Lehmann's bounds on two ¹Σ⁺ and four ³Σ⁺ levels of LiHe³⁺ at R = 1 bohr

Two electrons move in the continuum around fixed nuclei: Li and He are a distance R apart, where R = 1. In atomic units Ĥ = h₁ + h₂ + 1/r₁₂, with h = −∇²/2 − 3/r_Li − 2/r_He. Energies omit the nuclear repulsion, 6/1 = 6. The point group is C∞v, of whose rotations about the z axis only multiples of 45° are used to sort the states. In each of the sectors ¹Σ⁺ (totally symmetric) and ³Σ⁺, the levels are E₀ ≤ E₁ ≤ …, with each multiplet counted once. Enclose the lowest few together.

Energy bounds are rounded outwards (lower ones and ρ down, upper ones up), and certified gaps are rounded up. Heights above E₀ and their percentages come from the printed bounds.

The states of h below −0.6 are counted by the eigenvalues above 1 of its Birman–Schwinger kernel. Expanding that in 1300 Sturmians, with a bound on the rest, shows that eigenvalue number 31 is at most 0.946, so there are only 30: 10×σ + 6×π + 3×δ + φ. Gaussian orbitals |i⟩ approximate those, and 6×σ + 4×π + δ more allow for correlation. Bounds on their residuals prove h ≥ Σ eᵢ|i⟩⟨i| − 0.6(1 − P), where P projects on all 46. These are the main ones used below, with their radius about the centre of charge, their mean inverse distance from each kind of centre (which shows where they sit) and their e:

orbital | √⟨r²⟩ | ⟨1/r_Li⟩ | ⟨1/r_He⟩ | e
1σ | 0.647 | 2.83 | 1.24 | −6.653
2σ | 0.946 | 1.34 | 2.09 | −4.098
3σ | 1.84 | 0.85 | 0.61 | −2.177
4σ | 2.4 | 0.56 | 0.68 | −1.566
5σ | 2.0 | 0.67 | 0.69 | −1.528
6σ | 3.7 | 0.42 | 0.34 | −1.081

Without repulsion a configuration has its bare energy, the sum of its e. A state with an electron outside P is only known to lie above −6.653 − 0.6 = −7.253, a ceiling on every bound from these orbitals. Bazley's projection restores part of the repulsion: by Cauchy–Schwarz, 1/r₁₂ is at least the operator that is (Q r₁₂ Q)⁻¹ on a set Q of configurations and 0 elsewhere, so that replacement lowers every level.

Alone in Q, a configuration is lifted by 1/⟨r₁₂⟩, which is less than its true ⟨1/r₁₂⟩, while the others stay at their bare energies. The lowest few are:

sector | configuration | bare | ⟨r₁₂⟩ | bare + 1/⟨r₁₂⟩ | ⟨1/r₁₂⟩
¹Σ⁺ | (1σ)² | −6.653 − 6.653 = −13.306 | 0.7627 | −11.99 | 1.78
¹Σ⁺ | 1σ 2σ | −6.653 − 4.098 = −10.751 | 0.9937 | −9.74 | 1.41
¹Σ⁺ | 1σ 3σ | −6.653 − 2.177 = −8.830 | 1.729 | −8.25 | 0.803
¹Σ⁺ | 1σ 4σ | −6.653 − 1.566 = −8.219 | 2.411 | −7.80 | 0.551
¹Σ⁺ | (2σ)² | −4.098 − 4.098 = −8.196 | 1.085 | −7.27 | 1.30
³Σ⁺ | 1σ 2σ | −6.653 − 4.098 = −10.751 | 1.259 | −9.96 | 0.908
³Σ⁺ | 1σ 3σ | −6.653 − 2.177 = −8.830 | 1.768 | −8.26 | 0.664
³Σ⁺ | 1σ 4σ | −6.653 − 1.566 = −8.219 | 2.420 | −7.81 | 0.495
³Σ⁺ | 1σ 5σ | −6.653 − 1.528 = −8.181 | 1.960 | −7.67 | 0.620
³Σ⁺ | 1σ 6σ | −6.653 − 1.081 = −7.734 | 3.447 | −7.44 | 0.365

That projection supplies a ρ ≤ Eₙ. Take the lowest n Ritz functions ψ of K correlated Gaussians, with upper bounds λ and residuals r = (Ĥ − λ)ψ. If their matrix of (Ĥ − x)(Ĥ − ρ) has k negative eigenvalues, then at least k levels lie between x and ρ, so Eₙ₋ₖ > x. That is Lehmann's bound. Even with half its kinetic energy, h is certified to stay above −11.4. So with T the electrons' kinetic energy and any s > 0, Ĥ + c ≥ (T + s)/2 for c = 22.8 + s/2. Dividing the product by Ĥ + c gives a weighted bound, in which (ρ + c)μ takes the place of ‖r‖² when x is near λ, for a certified μ ≥ 2⟨r|(T + s)⁻¹|r⟩. For comparison, "one by one" estimates the gap from applying that to single functions from the top down, each taking as its ρ the better of the result for the level above and Bazley's bound on it.

¹Σ⁺ has 16·17/2 (σ⊗σ) + 10·11/2 (π⊗π) + 4·5/2 (δ⊗δ) + 1·2/2 (φ⊗φ) = 202 configurations. With Q made from the lowest orbitals:

orbitals | size of Q | E₀ ≥ | E₁ ≥ | E₂ ≥
1 | 1 | −11.995 | −10.751 | −8.830
2 | 3 | −11.953 | −9.685 | −8.830
4 | 4 | −11.945 | −9.684 | −8.830
5 | 7 | −11.917 | −9.681 | −8.222
7 | 16 | −11.911 | −9.648 | −8.218
13 | 22 | −11.907 | −9.645 | −8.217
17 | 52 | −11.898 | −9.635 | −8.198
30 | 83 | −11.894 | −9.633 | −8.192
38 | 125 | −11.866 | −9.590 | −8.178
46 | 202 | −11.750 | −9.497 | −8.134

Take n = 2, ρ = −8.134, s = 5 and c = 25.3. In brackets is each Ritz value's gap to its weighted lower bound, with both rounded outwards:

K | λ₀ | λ₁ | seconds
8 | −11.589 (0.795) | −9.303 (2.546) | 0.1
16 | −11.656 (0.203) | −9.391 (0.872) | 0.2
32 | −11.671 (0.040) | −9.420 (0.166) | 0.5
64 | −11.6739 (0.0051) | −9.425 (0.019) | 1.3
128 | −11.67434 (0.00041) | −9.4264 (0.0018) | 5.3
256 | −11.674368 (0.000042) | −9.42645 (0.00021) | 18

At K = 256, the certified gaps compare with the estimates from the matrix's diagonal alone:

level | ‖r‖²/(ρ − λ) | unweighted gap | μ(ρ + c)/(ρ − λ) | weighted gap | one by one
E₀ | 0.419/3.540368 ≈ 0.12 | 0.12 | 8.47×10⁻⁶·17.166/3.540368 ≈ 4.1×10⁻⁵ | 0.000042 | 6.0×10⁻⁵
E₁ | 0.427/1.29245 ≈ 0.33 | 0.34 | 1.47×10⁻⁵·17.166/1.29245 ≈ 0.00020 | 0.00021 | 0.00020

level | leading configurations (uncertified) | best enclosure | height above E₀
E₀ | (1σ)² 96% | [−11.674410, −11.674368] | —
E₁ | 1σ 2σ 94% | [−9.42666, −9.42645] | [2.247708, 2.247960] (±0.0056%)

³Σ⁺ has 16·15/2 (σ⊗σ) + 10·9/2 (π⊗π) + 4·3/2 (δ⊗δ) = 171 configurations. With Q made from the lowest orbitals:

orbitals | size of Q | E₀ ≥ | E₁ ≥ | E₂ ≥ | E₃ ≥ | E₄ ≥
2 | 1 | −9.957 | −8.830 | −8.219 | −8.181 | −7.734
5 | 3 | −9.947 | −8.262 | −8.219 | −8.181 | −7.734
7 | 10 | −9.933 | −8.259 | −7.796 | −7.734 | −7.660
13 | 13 | −9.932 | −8.256 | −7.795 | −7.734 | −7.660
17 | 39 | −9.926 | −8.243 | −7.784 | −7.648 | −7.425
30 | 63 | −9.925 | −8.238 | −7.784 | −7.648 | −7.417
38 | 100 | −9.911 | −8.228 | −7.773 | −7.636 | −7.411
46 | 171 | −9.874 | −8.209 | −7.761 | −7.624 | −7.398

Take n = 4, ρ = −7.398, s = 5 and c = 25.3. In brackets is each Ritz value's gap to its weighted lower bound, with both rounded outwards:

K | λ₀ | λ₁ | λ₂ | λ₃ | seconds
8 | −9.461 (no bound) | −7.978 (no bound) | −7.520 (no bound) | −7.189 (no bound) | 0.1
16 | −9.786 (no bound) | −8.138 (no bound) | −7.649 (no bound) | −7.293 (no bound) | 0.2
32 | −9.843 (2.324) | −8.184 (2.120) | −7.723 (2.230) | −7.578 (1.354) | 0.6
64 | −9.859 (0.069) | −8.1993 (0.1646) | −7.748 (0.590) | −7.611 (0.589) | 1.5
128 | −9.862 (0.012) | −8.2023 (0.0217) | −7.7523 (0.0866) | −7.6150 (0.2051) | 4.7
256 | −9.8627 (0.0015) | −8.2026 (0.0030) | −7.7531 (0.0114) | −7.6160 (0.0378) | 18

At K = 256, the certified gaps compare with the estimates from the matrix's diagonal alone:

level | ‖r‖²/(ρ − λ) | unweighted gap | μ(ρ + c)/(ρ − λ) | weighted gap | one by one
E₀ | 1.61/2.4647 ≈ 0.65 | 8.7 | 0.000196·17.902/2.4647 ≈ 0.0014 | 0.0015 | 0.0020
E₁ | 1.17/0.8046 ≈ 1.5 | 3.2 | 0.000128·17.902/0.8046 ≈ 0.0028 | 0.0030 | 0.0051
E₂ | 1.31/0.3551 ≈ 3.7 | 2.7 | 0.000226·17.902/0.3551 ≈ 0.011 | 0.0114 | 0.031
E₃ | 2.35/0.2180 ≈ 11 | 2.1 | 0.000460·17.902/0.2180 ≈ 0.038 | 0.0378 | 0.038

Unweighted, λ − ‖r‖²/(ρ − λ) is lower for the top function (about −18.62) than for the first (−10.51), and counting down from ρ gives the lowest bound to E₀.

level | leading configurations (uncertified) | best enclosure | height above E₀
E₀ | 1σ 2σ 99% | [−9.8642, −9.8627] | —
E₁ | 1σ 3σ 96% | [−8.2056, −8.2026] | [1.6571, 1.6616] (±0.14%)
E₂ | 1σ 4σ 92% | [−7.761, −7.7531] (Bazley's) | [2.1017, 2.1111] (±0.22%)
E₃ | 1σ 5σ 88%, 1σ 8σ 7% | [−7.624, −7.6160] (Bazley's) | [2.2387, 2.2482] (±0.21%)